A moment hierarchy for spins 1/2 on a polyhedron of 4 triangles, 4 quadrilaterals and 8 pentagons

All 20 sites have spin s = 1/2. H = Σ J Sᵢ·Sⱼ over 34 bonds:
J = 1 on the path 1–2–…–20, 1–5, 1–7, 2–9, 3–10, 4–12, 5–12, 5–13, 6–15, 8–16, 9–16, 9–20, 11–19, 12–18, 14–17, 16–20
It has 1,048,576 states and 8 site symmetries. Enclose its ground-state energy E₀.

Bounds are rounded outwards (lower ones down, upper ones up). Gaps and percentages come from the printed bounds.

Luttinger–Tisza. As a matrix, J + diag(μ) ⪰ 0 for μ = 2.28 on {1,2,6,10,11,15,17,18}, 2.68 on {3,7,14,19}, 2.05 on {4,8,13,20} and 3.18 on {5,9,12,16}. Then H + ½Σ μSᵢ² is a sum of squares, and E₀ ≥ −½Σ μ s(s+1) = −½(8×2.28×0.75 + 4×2.68×0.75 + 4×2.05×0.75 + 4×3.18×0.75) ≥ −18.7050. With s² instead, unentangled states have ⟨H⟩ ≥ −6.2350.

Or split H into solvable pieces and their symmetry images, and add up the minima. S(A) sums the spins on the sites A:
  0.5 S₅·S(1,4,6,12,13) ≥ −0.5×(1/2)×(5/2 + 1) = −0.875; likewise S₉·S(2,8,10,16,20), S₁₂·S(4,5,11,13,18) and S₁₆·S(8,9,15,17,20)
  0.5 S₁·S(2,5,7) ≥ −0.5×(1/2)×(3/2 + 1) = −0.625 [8 images]
  0.5 S₃·S(2,4,10) ≥ −0.5×(1/2)×(3/2 + 1) = −0.625; likewise S₇·S(1,6,8), S₁₄·S(13,15,17) and S₁₉·S(11,18,20)
  0.5 S₄·S(3,5,12) ≥ −0.5×(1/2)×(3/2 + 1) = −0.625; likewise S₈·S(7,9,16), S₁₃·S(5,12,14) and S₂₀·S(9,16,19)
Pairs in several pieces get their full J: 2×0.5 = 1 on 1–2, 1–5, 1–7, 3–4, 4–5, 5–12 (and pairs equivalent by symmetry). So E₀ ≥ −4×0.875 − 8×0.625 − 4×0.625 − 4×0.625 = −13.5. Luttinger–Tisza's optimum would make 0.5 S₃·S(2,4,10) ≈ −1.00, below its minimum.

Singlets on 1–5, 2–9, 3–4, 6–15, 7–8, 10–11, 12–13, 14–17, 16–20, 18–19 give E₀ ≤ −10×0.75 = −7.5.

Matrix-product states of spin 0 keeping 10, 30, 100 and 252 multiplets (3 s) certify E₀ ≤ −9.7603, −9.9403, −9.9739 and −9.9740. From below, minimize ⟨H⟩ over moments that obey ⟨O†O⟩ ≥ 0 for O in a growing span of operators, and two commutator conditions that any ground state meets. Quadratics are Sᵢ·Sⱼ, Sᵢ×Sⱼ and the symmetric traceless tensors SᵢᵃSⱼᵇ. Gaps are relative to the best trial energy, −9.9740:
  the identity and the 20 spins, which is Luttinger–Tisza with the best μ (33 moments, <0.1 s): E₀ ≥ −18.6618, gap 87%
  + quadratics on the 34 bonds (236 moments, 0.1 s): E₀ ≥ −11.4493, gap 15%
  + quadratics on 100 pairs within distance 2 (1311 moments, 3 s): E₀ ≥ −11.0534, gap 11%
  + quadratics on all 190 pairs (1955 moments, 11 s): E₀ ≥ −10.7293, gap 7.6%
  + ⟨[H, Sᵢ·Sⱼ×Sₖ]⟩ = 0 (1955 moments, 9 s): E₀ ≥ −10.6829, gap 7.1%
  + ⟨[O†, [H, O]]⟩ ≥ 0 (1955 moments, 31 s): E₀ ≥ −10.6162, gap 6.4%
So −0.53081 ≤ E₀/20 ≤ −0.49870. Entanglement gains at least −6.235 + 9.974 = 3.739, and the enclosure's width, 0.6422, is 17% of that.

The quadratics gain 7.9325 in reaching −10.7293. That bound falls to −10.9990 (3% of the gain lost) without Sᵢ·Sⱼ, falls to −11.0244 (4% of the gain lost) without Sᵢ×Sⱼ and falls to −10.7444 (under 1% of the gain lost) without the tensors.

Uncertified mean ⟨Sᵢ·Sⱼ⟩ in the last relaxation (trial state in brackets), for 54 of the 190 pairs:
  distance 1: −0.329 (−0.291) on 4 pairs like 1–2, −0.335 (−0.286) on 8 pairs like 1–5, −0.377 (−0.418) on 8 pairs like 1–7, −0.346 (−0.145) on 4 pairs like 3–4, −0.281 (−0.355) on 8 pairs like 4–5, 0.015 (0.117) on 2 pairs like 5–12
  distance 2: 0.083 (0.091) on 8 pairs like 1–3
  distance 3: −0.059 (−0.127) on 8 pairs like 1–10
  distance 4: 0.050 (−0.083) on 4 pairs like 1–17
The pieces' gap of 35% arises as the trial state's unrounded correlations give 0.5 S₅·S(1,4,6,12,13) ≈ −0.58 against −0.875, 0.5 S₁·S(2,5,7) ≈ −0.50 against −0.625, 0.5 S₃·S(2,4,10) ≈ −0.49 against −0.625 and 0.5 S₄·S(3,5,12) ≈ −0.43 against −0.625.

With ⟨H⟩ at most the trial energy, quadratics and commutators certify that in any ground state ⟨Sᵢ·Sⱼ⟩, averaged over the 2 pairs like 5–12, is in [−0.475, 0.241], which leaves its sign open. Likewise S(S+1) ≤ 7.7, so the total spin is at most 2.